Closed-walk bounds for the Γ-matrix Kitaev model on the bond-decorated dice lattice, K = (1, 1)

Eight-level systems, each with seven anticommuting Hermitian matrices Γ that square to 1, sit on the infinite dice lattice with an extra site on every bond. Its 2D cell has nine sites (A, B1, B2, C1 to C6), and C1(1,0) is C1 shifted by (1,0) cells. Each cell's twelve bonds form two symmetry classes:
class 1, K₁ = 1: B1–C1, B1–C2, B1–C3, B2–C4, B2–C5, B2–C6 (making three-arm stars)
class 2, K₂ = 1: A–C1(1,0), A–C2, A–C3(0,1), A–C4, A–C5(1,−1), A–C6(1,0) (making six-arm stars)
A site uses a different Γ for each of its bonds in H = Σ K ΓᵢΓⱼ. Bound the ground-state energy per site, e, without assuming a flux sector.

Bounds are rounded outwards (lower ones down, upper ones up). Gaps come from the printed bounds.

Kitaev's mapping turns H into free Majorana fermions with conserved bond signs uᵢⱼ = −uⱼᵢ = ±1. For the best signs, e = −⟨|ε|⟩/2, averaged over the eigenvalues ε of Mᵢⱼ = iKuᵢⱼ. Row sums show |ε| ≤ 6. The moments μₙ = ⟨εⁿ⟩ count closed walks, and odd loops cancel against their reverses. Let w₁, w₂, w₃ be the mean product of iu around these loops, from −1 (π flux) to 1:
w₁: A–C1(1,0)–B1(1,0)–C2(1,0)–A(1,0)–C4(1,0)–B2(1,0)–C6(1,0), three octagons a cell
w₂: A–C1(1,0)–B1(1,0)–C2(1,0)–A(1,0)–C4(1,0)–B2(1,0)–C5(1,0)–A(0,1)–C2(0,1)–B1(0,1)–C3(0,1), six dodecagons a cell
w₃: A–C1(1,0)–B1(1,0)–C2(1,0)–A(1,0)–C3(1,1)–B1(1,1)–C1(1,1)–A(0,1)–C2(0,1)–B1(0,1)–C3(0,1), two dodecagons a cell
With ΣK² = 6 at A, 3 at B1 and 2 at C1,
  μ₂ = 8/3
  μ₄ = 44/3
  μ₆ = 96
  μ₈ = 2044/3 + (16/3)w₁
  μ₁₀ = 5016 + 120w₁
  μ₁₂ = 112804/3 + 1768w₁ + 16w₂ + (16/3)w₃

Per cell, M maps the amplitudes of six C sites onto only three A and B sites, so 1/3 of the modes are zero in every sector. Leaving those out makes μ₀ = 2/3. Cauchy–Schwarz gives e ≥ −√(μ₀μ₂)/2 ≥ −0.6667. An even polynomial that touches t = |ε| from above at 3/2 and 5/2 uses more:
  17775 + 15244t² − 1328t⁴ + 64t⁶ − 30720t = (2t − 3)²(2t − 5)²(79 + 32t + 4t²) ≥ 0.
Averaging gives 30720⟨|ε|⟩ ≤ 117502/3 for any flux. So e ≥ −58751/92160 > −0.6375.

For a trial sector, take u = 1 along each bond as listed, but −1 on B1–C3, A–C4 and B1(0,1)–C2(0,1), repeated by (1,0) and (1,−2). Then w₁ = −1, w₂ = 1 and w₃ = −1, and this sector has μ₄ = 44/3 and μ₆ = 96. Hölder's inequality gives e ≤ −√(μ₂³/μ₄)/2 ≤ −0.5685, and polynomials under |ε| of degree at most 8, 12, 16, 20 and 60 give −0.6313, −0.6358, −0.6358, −0.6358 and −0.6358. An uncertified band sum is −0.6359.

Any even polynomial above |ε| on [0, 6] bounds e from below once every loop is given its worst flux. A linear program picks one of each degree, and Sturm's theorem checks it. An entry keeps the bound of an earlier polynomial, of the same or a lower degree, where that is higher. The last two columns describe the uncertified optimum, and unlike the others use that two loops' signs can fix a third's.
degree | loop types | e ≥ | relative gap to −0.6358 | touches at t | w₁, w₂, w₃
2 | 0 | −0.6667 | 4.9% | 2.0 | –
4 | 0 | −0.6588 | 3.6% | 2.0, 6.0 | –
6 | 0 | −0.6369 | 0.17% | 1.5, 2.7 | –
8 | 1 | −0.6368 | 0.16% | 1.5, 2.7, 6.0 | −1
10 | 1 | −0.6359 | 0.016% | 1.3, 1.7, 2.7 | −1
12 | 3 | −0.6359 | 0.016% | 1.3, 1.7, 2.7 | −1, 1, −1
14 | 3 | −0.6359 | 0.016% | 1.3, 1.7, 2.7 | −1, 1, −1
16 | 9 | −0.6359 | 0.016% | 1.3, 1.7, 2.7 | −1.00, 1, −1.00
18 | 9 | −0.6359 | 0.016% | 1.3, 1.7, 2.7 | −1.00, 1, −1.00
20 | 28 | −0.6359 | 0.016% | 1.3, 1.7, 2.7, 5.5 | −1.00, 1, −1.00

The best lower bound is the table's entry for degree 10, from a separate polynomial that isn't printed. So −0.6359 ≤ e ≤ −0.6358. At degree 20, and using that two loops' signs can fix a third's, w₁ ≥ 0.1 would force e ≥ −0.6346, so over 45% of those octagons have π flux.